Contact forces on a line: energy bounds for AAAAABB with masses 1 : 4

Particles on a continuous line, at zero total momentum, have H = Σpᵢ²/2mᵢ − Σgᵢⱼ δ(xᵢ − xⱼ), with ħ = 1, masses m_A = 1 and m_B = 4, and couplings g_AA = 0, g_AB = 1 and g_BB = 1. Like particles are bosons. Bound the bottom E of the spectrum of AAAAABB, and test its stability.

Bounds given as decimals are rounded outwards (lower ones down, upper ones up), and decimal values of ε down. Percentages come from the printed numbers.

Pairs. If the kinetic energy is shared out as Σaᵢⱼpᵢⱼ², with pᵢⱼ conjugate to xᵢ − xⱼ, each attractive pair contributes at least −g²/4a. With μ the reduced mass, the naive a = 1/(12μ) drops the pairs' overall motion, and Hall and Post's a = (mᵢ + mⱼ)/(2μΣm) does not. Their optimized version also mixes spectators' momenta into each pᵢⱼ (particles are numbered alphabetically). Percentages are gaps to the best upper bound, relative to its size.
The attractive pairs AB and BB get a = (5/48, 1/24) and E ≥ 10 × (−12/5) − 6 = −30 (277%), or a = (25/104, 2/13) and E ≥ 10 × (−26/25) − 13/8 = −481/40 (51%). With p₁₆ = (p₁ − p₆)/2 − (43/114)(p₂ + p₃ + p₄ + p₅) − (20/57)p₇ and p₆₇ = (p₆ − p₇)/2, the shares can be a = (0.32477, 0.17777), rounded down, and E ≥ −9.105 (14%).

Orderings. Cut space into the orderings of the particles, and split each contact's g into shares y and y′ for the two orderings that meet there. In one ordering, give the particles numbers u that step up by y from left to right. Completing the squares |∂ᵢΨ + 2mᵢuᵢΨ|², with Σmu shifted to 0, absorbs those shares and leaves the energy ε = −2[Σmu² − (Σmu)²/Σm], so E ≥ min ε. One choice is y = g/2. Another is Barta's, 2mᵢuᵢ = −∂ᵢ ln ψ for ψ = exp(−Σκᵢⱼ|xᵢ − xⱼ|) with κ = μg, and then ε is ψ's local energy. Mirror images are counted together.
Here κ = 0 (AA), 4/5 (AB) and 2 (BB).
ordering | ε for y = g/2 | 2mu from ψ | its ε
AAAAABB | −58/13 | −8/5, −8/5, −8/5, −8/5, −8/5, 2, 6 | −57/5
AAAABAB | −124/13 | −8/5, −8/5, −8/5, −8/5, 2/5, 0, 6 | −241/25
AAAABBA | −76/13 | −8/5, −8/5, −8/5, −8/5, 2/5, 22/5, 8/5 | −221/25
AAABAAB | −112/13 | −8/5, −8/5, −8/5, −6/5, 0, 0, 6 | −213/25
AAABABA | −148/13 | −8/5, −8/5, −8/5, −6/5, 0, 22/5, 8/5 | −193/25
AAABBAA | −85/13 | −8/5, −8/5, −8/5, −6/5, 14/5, 8/5, 8/5 | −189/25
AABAAAB | −96/13 | −8/5, −8/5, −14/5, 0, 0, 0, 6 | −201/25
AABAABA | −128/13 | −8/5, −8/5, −14/5, 0, 0, 22/5, 8/5 | −181/25
AABABAA | −12 | −8/5, −8/5, −14/5, 0, 14/5, 8/5, 8/5 | −177/25
ABAAAAB | −76/13 | −8/5, −22/5, 0, 0, 0, 0, 6 | −41/5
ABAAABA | −8 | −8/5, −22/5, 0, 0, 0, 22/5, 8/5 | −37/5
BAAAAAB | −4 | −6, 0, 0, 0, 0, 0, 6 | −9
Halving is limited by AABABAA, where u = (0, 0, 1/2, 1, 3/2, 2, 2) and E ≥ −2[19 − 13²/13] = −12 (51%). Barta's choice is limited by AAAAABB, and gives E ≥ −57/5 (43%).

Best shares. Maximizing min ε, with y + y′ ≥ g at each contact, is a convex problem, whose solution is rounded here. The last column compares its multipliers with the orderings' probabilities in the best one-term trial state, each rounded so that they add up to 1.
ordering | y | ε | probability
AAAAABB | 0, 0, 0, 0, 0.816, 0.5 | −7.993 | 0.047 / 0.035
AAAABAB | 0, 0, 0, 0.663, 0.184, 0.561 | −7.985 | 0.052 / 0.044
AAAABBA | 0, 0, 0, 0.727, 0.5, 0.439 | −7.992 | 0.158 / 0.148
AAABAAB | 0, 0, 0.53, 0.337, 0, 0.606 | −7.999 | 0.047 / 0.044
AAABABA | 0, 0, 0.579, 0.273, 0.462, 0.394 | −7.988 | 0.147 / 0.148
AAABBAA | 0, 0, 0.634, 0.5, 0.538, 0 | −7.995 | 0.259 / 0.270
AABAAAB | 0, 0.407, 0.47, 0, 0, 0.643 | −7.978 | 0.034 / 0.034
AABAABA | 0, 0.446, 0.421, 0, 0.511, 0.357 | −7.982 | 0.108 / 0.117
AABABAA | 0, 0.489, 0.366, 0.366, 0.489, 0 | −7.992 | 0.098 / 0.106
ABAAAAB | 0.293, 0.593, 0, 0, 0, 0.676 | −7.992 | 0.018 / 0.019
ABAAABA | 0.324, 0.554, 0, 0, 0.554, 0.324 | −7.995 | 0.029 / 0.032
BAAAAAB | 0.707, 0, 0, 0, 0, 0.707 | −7.998 | 0.003 / 0.003
So E ≥ −7.999, and with six decimals in y, E ≥ −7.991 (0.47%, 0.1 s).

Upper bounds. The state exp(−Σ c × gap between neighbours) is continuous if each rate c depends only on the two groups that the gap separates, and an ordering then has weight Π1/c, as does its mirror image.
Barta's ψ has c = 8/5 (A|AAAABB), 6 (B|AAAAAB), 16/5 (AA|AAABB), 6 (AB|AAAAB), 8 (BB|AAAAA), 24/5 (AAA|AABB), 6 (AAB|AAAB) and 32/5 (ABB|AAAA), and the weighted mean of its ε gives E ≤ −7.922. Rates (1.7, 5.8, 3.3, 6, 7.4, 4.8, 6.1, 6.1) give −7.945, and a sum of six such terms gives −7.954 (7.5 s).

Result. The same method bounds the fragments, whose energies are the break-up thresholds. For the whole cluster, −7.991 ≤ E ≤ −7.954. The thresholds obey E(AAAABB) ≥ −6.545, E(AAABB) + E(AA) ≥ −5.118, E(AABB) + E(AAA) ≥ −3.714 and E(AAAA) + E(ABB) ≥ −2.339, and the rest are no lower than the last, so AAAAABB is stable by at least 1.4.